Bounds on the spin states of a square-planar d³ complex

The cluster has seven orbitals and seven electrons, with model parameters in eV:
- ion A: orbitals xz, yz, xy, z² and x²−y² at ε = −5.8, with x²−y² raised by 1; U = 5, J = 0.8
- ligand L: orbitals z² and x²−y² at ε = 0; no interaction
Each atom has Σ εᵢnᵢ + U Σ nᵢ↑nᵢ↓, plus Kanamori's (U − 5J/2)nᵢnⱼ − 2J Sᵢ·Sⱼ + J(c†ᵢ↑c†ᵢ↓cⱼ↓cⱼ↑ + h.c.) for each pair of its orbitals. The hopping −t Σσ (c†ᵢσ cⱼσ + h.c.) has t = 1 for A(z²)–L(z²); t = 1.7 for A(x²−y²)–L(x²−y²). Ligand orbitals are named after the d orbitals whose symmetry they share.

E(S) is this finite model's lowest energy with total spin S, measured from −9.6 eV, the rounded minimum without hopping. Which spin is lowest, and how much of the Hilbert space does a proof need?

Bounds are rounded outwards (lower ones down, upper ones up, after a tiny safety margin that can shift even round values). Differences and percentages come from the printed numbers.

Write n(s) for an atom with n electrons and spin s. The atomic multiplets used below are
- A: 3(3/2) at −9.6; 3(1/2) at −7.2 and −6; 4(2) at −7.6 and −6.6; 4(1) at −4.4, −3.481 and −3.4; 4(0) at −2.8 and −1.8; 5(5/2) at −2; 5(3/2) at 2; 5(1/2) at 6.481
- L: 0 for any filling

Sort the states of spin S into classes by the multiplet on each atom. If a state's parts have lengths xₖ, then ⟨H⟩ ≥ Σ fₖxₖ² − 2Σ τₖₗxₖxₗ, where fₖ is class k's atomic energy and τₖₗ, for l < k, is the norm of the hopping between two classes. So this comparison matrix's lowest eigenvalue bounds E(S) from below. H also conserves the parity of the electron count in each of {A(z²), L(z²)}, {A(x²−y²), L(x²−y²)}, A(xz), A(yz) and A(xy), so each parity sector can have its own matrix, and E(S) is at least the least of their bounds. Numerically a lowest state lies in (even, even, odd, even, even) for S = 1/2 and (even, even, odd, odd, odd) for S = 3/2 and 5/2. There the matrix has 36 classes for S = 1/2, 16 classes for S = 3/2 and seven classes for S = 5/2, of which the table lists the main ones.

class | A L | f | τ to earlier rows, S = 1/2 | τ to earlier rows, S = 3/2 | τ to earlier rows, S = 5/2 | x² at the bound, S = 3/2 | true weight
1 | 3(3/2) 4(0) | 0 | no such state | – | no such state | 0.634 | 0.670
2 | 4(2) 3(1/2) | 2 | no such state | 1.12 to 1 | – | 0.124 | 0.110
3 | 3(1/2) 4(0) | 2.4 | – | no such state | no such state | – | –
4 | 4(2) 3(1/2) | 3 | no such state | 1.90 to 1 | – | 0.153 | 0.150
5 | 3(1/2) 4(0) | 3.6 | – | no such state | no such state | – | –
6 | 4(1) 3(1/2) | 5.2 | 1.22 to 3 | 0.866 to 1 | no such state | 0.020 | 0.015
7 | 4(1) 3(1/2) | 6.119 | 0.606 to 3, 1.06 to 5 | no such state | no such state | – | –
8 | 4(1) 3(1/2) | 6.2 | 2.08 to 3 | 1.47 to 1 | no such state | 0.032 | 0.030
9 | 4(0) 3(1/2) | 6.8 | 0.707 to 3 | no such state | no such state | – | –
10 | 5(5/2) 2(0) | 7.6 | no such state | no such state | 1.20 to 2, 0.707 to 4 | – | –
11 | 5(5/2) 2(1) | 7.6 | no such state | 1.86 to 2, 1.10 to 4 | 1.42 to 2, 0.837 to 4 | 0.014 | 0.013
12 | 4(0) 3(1/2) | 7.8 | 1.20 to 3 | no such state | no such state | – | –
13 | 5(3/2) 2(1) | 11.6 | 1.96 to 6, 1.15 to 8 | 0.931 to 2, 0.548 to 4, 1.55 to 6, 0.913 to 8 | 1.52 to 2, 0.894 to 4 | 0.005 | 0.002
14 | 5(1/2) 2(0) | 16.081 | 0.405 to 6, 0.286 to 7, 1.96 to 8, 0.234 to 9, 1.13 to 12 | no such state | no such state | – | –
the rest | … | … | … | … | … | 0.018 | 0.010

With their entries unrounded, the whole matrices' lowest eigenvalues are at least 0.436, −1.910 and 1.077. Next, keep all states below a cut in f. Alone they give an upper bound. Keeping their coupling to the rest, whose own block is replaced by floors from its comparison matrix, gives a lower bound. For S = 3/2 the cuts keep 4, 12, 38, 111 and 261 of 392 states. The last row is a verified diagonalization, and the others took 3.1 s in all.

method | E(1/2) | E(3/2) | E(5/2)
classes by charge alone | ≥ 0.338 | ≥ −2.408 | ≥ 1.072
classes by multiplet | ≥ −0.410 | ≥ −2.393 | ≥ 0.643
classes by multiplet and parity | ≥ 0.436 | ≥ −1.910 | ≥ 1.077
cut at 1 eV | ≥ 0.436 | [−1.910, 0.001] | ≥ 1.077
cut at 3 eV | [0.436, 2.401] | [−1.910, −0.499] | [1.077, 2.001]
cut at 6 eV | [0.436, 1.940] | [−1.910, −1.325] | [1.077, 2.001]
cut at 10 eV | [0.606, 0.931] | [−1.813, −1.638] | [1.201, 1.436]
cut at 16 eV | [0.709, 0.775] | [−1.795, −1.781] | [1.204, 1.233]
all states | [0.7119, 0.7120] | [−1.7913, −1.7912] | [1.2048, 1.2049]

For S = 3/2 the multiplet bound in the sector shown misses the last row's upper end by 0.1188 eV, or 6.6% of |E(3/2)|, which measures the gain from hopping. Making the true state's couplings between classes all negative changes nothing, so the slack comes from its parts not attaining the norms and floors. Finer classes needn't help: for S = 1/2 and 5/2, splitting the charge classes by multiplet lowers the bound. The ground state is a quartet, as the same diagonalization puts the spins not shown at or above 7.59 eV, and the doublet is 2503.1 to 2503.3 meV higher. Given its upper bound, the rows down to classes by charge alone already exclude the other spins shown.

With every hopping scaled, the bound by multiplet and parity and a numerical eigenvector give these brackets.

factor | E(1/2) | E(3/2) | E(5/2) | width/|E(3/2)|
0.25 | [2.263, 2.274] | [−0.1425, −0.1414] | [1.94554, 1.94655] | 0.78%
0.5 | [1.867, 1.918] | [−0.543, −0.529] | [1.775, 1.790] | 2.6%
1.5 | [−1.628, −0.902] | [−3.783, −3.432] | [−0.004, 0.342] | 10%
2 | [−4.119, −2.763] | [−5.989, −5.302] | [−1.326, −0.717] | 13%